Weighted cluster bounds for the spinless t–V model on the honeycomb bilayer at n = 1/2

Spinless fermions move on an infinite two-dimensional lattice with sites A, B, C and D in each cell. Each cell's bonds, with the far end's cell offset in brackets, are of two types:
  α: A–B, C–D, B–A(1,0), D–C(1,0), B–A(0,1), D–C(0,1), with t = 1
  β (between the layers): A–C, B–D, with t = 2
Each site has four bonds.

  H = Σ_bonds [−t T_ij + V q_i q_j],

with T_ij = c†_i c_j + h.c. and q_i = n_i − ½. Here V = 1. There are n = 1/2 fermions per site, or 2 per cell, and e is the ground-state energy per site. How well do clusters of 2 to 14 sites bound e from below?

Bounds are rounded outwards (lower ones down, upper ones up), and a tiny safety margin can shift even round values. Unless stated otherwise, gaps and percentages come from the printed numbers.

Single bonds. First write H as a sum of two-site operators h.
  α, 6 per cell: h = −T_12 + q_1 q_2. With N = 0 to 2 fermions the lowest levels are 0.25, −1.25 and 0.25.
  β, 2 per cell: h = −2 T_12 + q_1 q_2. The levels are 0.25, −2.25 and 0.25.
The minima add, so e ≥ [6 × (−1.25) + 2 × (−2.25)]/4 = −3.0000.

Upper bounds come from trial states. Uncorrelated sites, filled at random, have energy 0. A Hartree–Fock state (densities that differ by up to 0.52 on equivalent sites) gives e ≤ −1.1952. Separate strips holding 7/8 of the bonds, in matrix-product states of bond dimension 50, give e ≤ −1.1730. A gap is the distance from a lower bound to −1.1952, relative to the energy 1.1952 gained over the uncorrelated sites.

Anderson's clusters. Averaging a ground state over the lattice's symmetries keeps its energy and gives equivalent terms equal means. All sites are equivalent. So if a cluster operator h has the same total coefficient, for each type of term, as one cell of H, then 4e = ⟨h⟩, which is at least the lowest level λ of h over all sectors of particle number. Particle–hole symmetry makes a chemical potential unnecessary. A cluster's means refer to the lowest state of h, or to a mixture if there are several. The table gives the lower bound on e when each total is shared equally, and when the shares are optimized. Sites are named by position, so B10 is site B of cell (1,0).
row | sites | shape | bonds | largest sector | equal weights | optimized | gap | seconds
(a) | A00 B00 C00 | path | 1α 1β | 3 | −2.1229 | −2.1229 | 78% | <0.1
(b) | A00 B00 C00 D00 | 4-ring | 2α 2β | 6 | −1.8802 | −1.8802 | 57% | <0.1
(c) | A00 B00 D00 A01 | star | 2α 1β | 6 | −1.6563 | −1.6563 | 39% | <0.1
(d) | A00 B00 C00 D00 A01 | 4-ring, one dangling site | 3α 2β | 10 | −1.6195 | −1.5418 | 29% | <0.1
(e) | A00 B00 D00 A01 A10 | star | 3α 1β | 10 | −1.5001 | −1.5001 | 26% | <0.1
(f) | A00 B00 C00 D00 A01 C01 | two 4-rings | 4α 3β | 20 | −1.6263 | −1.5357 | 28% | <0.1
(g) | A00 B00 C00 D00 A01 A10 | 4-ring, two dangling sites | 4α 2β | 20 | −1.5093 | −1.4203 | 19% | <0.1
(h) | A00 B00 C00 D00 A01 C01 A10 | two 4-rings, one dangling site | 5α 3β | 35 | −1.5328 | −1.4024 | 17% | <0.1
(i) | A00 B00 C00 D00 A01 C01 A10 C10 | three 4-rings | 6α 4β | 70 | −1.5563 | −1.3996 | 17% | <0.1
(j) | A01 B01 C01 D01 A10 B10 D10 A11 C11 | three 4-rings, one dangling site | 7α 4β | 126 | −1.4750 | −1.4009 | 17% | 0.3
(k) | A00 B00 C00 D00 A01 B01 C01 A10 C10 | three 4-rings, one dangling site | 7α 4β | 126 | −1.5058 | −1.3702 | 15% | 0.2
(l) | A01 B01 C01 D01 A10 B10 C10 D10 A11 C11 | four 4-rings | 8α 5β | 252 | −1.4376 | −1.3716 | 15% | 0.2
(m) | A01 B01 C01 D01 A02 C02 B10 A11 B11 C11 | three 4-rings, two dangling sites | 8α 4β | 252 | −1.4503 | −1.3346 | 12% | 0.3
(n) | B00 D00 A01 B01 C01 D01 A10 B10 C10 D10 A11 C11 | six 4-rings, two 6-rings | 12α 6β | 924 | −1.3157 | −1.3157 | 10% | 0.2
(o) | A01 B01 C01 D01 A02 C02 B10 D10 A11 B11 C11 D11 | five 4-rings | 10α 6β | 924 | −1.4279 | −1.2962 | 8.5% | 0.4
(p) | A00 B00 C00 D00 A01 B01 C01 D01 A10 B10 C10 D10 A11 C11 | seven 4-rings, two 6-rings | 14α 7β | 3432 | −1.3208 | −1.2827 | 7.3% | 2
(q) | A01 B01 C01 D01 A02 C02 A10 B10 D10 A11 B11 C11 D11 A20 | five 4-rings, two dangling sites | 12α 6β | 3432 | −1.4186 | −1.2904 | 8.0% | 3
With equal weights (f), (g), (h), (i), (k), (p) and (q) each lose to some smaller cluster. Optimized, (o) with 12 sites beats every equal-weight row. At equal size, optimized (c) beats (b), (e) beats (d), (g) beats (f), (m) beats (l) and (o) beats (n) despite having fewer bonds.

Number the sites as listed, from 1. Row (d) has bonds α 12 25 34, β 13 24. Its optimized weights round to
  h = −3.08 T_12 − 1.57 T_25 − 1.35 T_34 − 1.53 T_13 − 2.47 T_24 + 2.72 q_1 q_2 + 2.71 q_2 q_5 + 0.57 q_3 q_4 − 0.12 q_1 q_3 + 2.12 q_2 q_4.
With 0, 1, 2, … fermions the lowest levels are about 2.00, −5.17, −6.167, −6.167, −5.17, 2.00. The proved minimum gives e ≥ −6.1671/4 ≥ −1.5418.

Row (f) has bonds α 12 25 34 46, β 13 24 56. Its optimized weights round to
  h = −6(T_12 + T_25 + T_34 + T_46)/4 − 1.65(T_13 + T_56)/2 − 2.35 T_24 + 6(q_1 q_2 + q_2 q_5 + q_3 q_4 + q_4 q_6)/4 − 0.58(q_1 q_3 + q_5 q_6)/2 + 2.58 q_2 q_4.
The levels are about 2.00, −4.10, −5.37, −6.142, −5.37, −4.10, 2.00. The proved minimum gives e ≥ −6.1425/4 ≥ −1.5357.

Row (g) has bonds α 12 25 26 34, β 13 24. Its optimized weights round to
  h = −2.06 T_12 − 2.77(T_25 + T_26)/2 − 1.17 T_34 − 1.48 T_13 − 2.52 T_24 + 4.01 q_1 q_2 + 0.79(q_2 q_5 + q_2 q_6)/2 + 1.2 q_3 q_4 − 0.28 q_1 q_3 + 2.28 q_2 q_4.
The levels are about 2.00, −4.62, −5.681, −5.63, −5.681, −4.62, 2.00. The proved minimum gives e ≥ −5.6812/4 = −1.4203.

Row (k) has bonds α 12 25 28 34 47 49 56, β 13 24 57 89. In its certificate, h is the sum over rows of the coefficient times the average of the operators.
operators | equal share | mean at equal shares (uncertified) | optimized coefficient, rounded
T_ij on α bonds, total −6:
  T_12, T_28 | 2/7 | 0.56 | −0.53
  T_25 | 1/7 | 0.41 | −1.49
  T_34, T_49 | 2/7 | 0.50 | −1.74
  T_47 | 1/7 | 0.64 | −1.79
  T_56 | 1/7 | 0.69 | −0.45
T_ij on β bonds, total −4:
  T_13, T_89 | 1/2 | 0.68 | −0.53
  T_24 | 1/4 | 0.04 | −2.22
  T_57 | 1/4 | 0.49 | −1.25
q_i q_j on α bonds, total 6:
  q_1 q_2, q_2 q_8 | 2/7 | −0.11 | 1.04
  q_2 q_5 | 1/7 | −0.07 | 0.67
  q_3 q_4, q_4 q_9 | 2/7 | −0.09 | 2.59
  q_4 q_7 | 1/7 | −0.13 | 1.12
  q_5 q_6 | 1/7 | −0.14 | 0.58
q_i q_j on β bonds, total 2:
  q_1 q_3, q_8 q_9 | 1/2 | −0.14 | −0.66
  q_2 q_4 | 1/4 | −0.03 | 1.94
  q_5 q_7 | 1/4 | −0.09 | 0.72
The levels are about 2.00, −3.62, −5.09, −5.32, −5.481, −5.481, −5.32, −5.09, −3.62, 2.00. The proved minimum gives e ≥ −5.4807/4 ≥ −1.3702. Equal weights let ⟨T_13⟩ exceed ⟨T_24⟩ by 0.64, and the optimum brings both to about 0.49.

Reweighting (k) gains 0.1356, or 44% of its gap at equal weights. By the unrounded bounds of separate runs, reweighting only T_ij gives 92% of that gain and only q_i q_j gives 50%.

The gap 0.1750 of (k) splits among the terms of H by the difference of their uncertified means:
term | coefficient per site | mean in the bound | in the best trial state | part of the gap
T_ij on α bonds | −1.5 | 0.4666 | 0.2254 | 0.3618
T_ij on β bonds | −1 | 0.4883 | 0.6520 | −0.1637
q_i q_j on α bonds | 1.5 | −0.0888 | −0.0792 | 0.0144
q_i q_j on β bonds | 0.5 | −0.0976 | −0.1728 | −0.0376
These approximate parts add up to 0.1749.

Result: −1.2827 ≤ e ≤ −1.1952, a gap of 7.3%. The lower bound comes from row (p), by a separate certificate that is not shown.